The saturation field of the spin-1 Ising–Heisenberg two-leg ladder with single-ion anisotropy

Each cell n ∈ ℤ has spins aₙ and bₙ of length 1 (ħ = 1), and

H = H₀ − h Sᶻ_total, with H₀ = Σₙ [aᶻₙaᶻₙ₊₁ + bᶻₙbᶻₙ₊₁ + aₙ·bₙ + (aᶻₙ)² + (bᶻₙ)²].

Bracket h_sat, the least h at which the polarized state is a ground state.

Bounds are rounded outwards (lower ones down, upper ones up), sometimes with a tiny safety margin.

The polarized state has ⟨H₀⟩ = 5 per cell. A magnon (one spin lowered by a step) of momentum k costs an eigenvalue of h + T, where the Hermitian matrix T has

T_aa = −4, T_bb = −4, T_ab = 1.

At every k, det(h + T) = (h − 5)(h − 3). The largest root in h is the same at every k (a flat band). Below it a magnon lowers the energy, so h_sat ≥ h₁ = 5.

For each spin let ν = s − Sᶻ and β = S⁺/√(2s). Then, summing the quadratic form over sites, H = const + β†(h + T)β + V, with

V = Σₙ [ν(aₙ)ν(aₙ₊₁) + ν(bₙ)ν(bₙ₊₁) + ν(aₙ)ν(bₙ) + (h − 2) ν(aₙ)(ν(aₙ) − 1)/2 + (h − 2) ν(bₙ)(ν(bₙ) − 1)/2].

At h = 5, with |A|² = A†A, β†(h + T)β = Σₙ [(1/2) |a⁺ₙ + b⁺ₙ|²]. Every part is nonnegative at h₁, so h_sat = h₁ exactly.

For comparison, H is the sum of the translates of

K = aᶻ₁aᶻ₂ + bᶻ₁bᶻ₂ + (1/2) [a₁·b₁ + a₂·b₂ + (aᶻ₁)² + (aᶻ₂)² + (bᶻ₁)² + (bᶻ₂)²] − h[(1/2) (aᶻ₁ + aᶻ₂ + bᶻ₁ + bᶻ₂)],

whose polarized state lies below all its states with 1, 2, 3 and 4 magnons beyond h ≈ 5.00000, 4.618, 3.791 and 3.220 respectively (no larger number needs more than the highest of these), so h_sat ≤ 5.00001.

With coupling g on (aᶻₙ)² + (bᶻₙ)², and 2, 3 and 4 magnons kept within spans of only 32, 16 and 10 sites, which can understate or hide their binding:

g | h₁ | reached at | from 2 to 4 magnons | best upper bound on a₁…b₃
−1 | 3 | every k | 3.2807 (N = 2) | 3.2808
0.25 | 4.25 | every k | not needed | 4.2501
0.5 | 4.5 | every k | not needed | 4.5001
1.5 | 5.5 | every k | not needed | 5.5001
2 | 6 | every k | not needed | 6.0001
3 | 7 | every k | not needed | 7.0001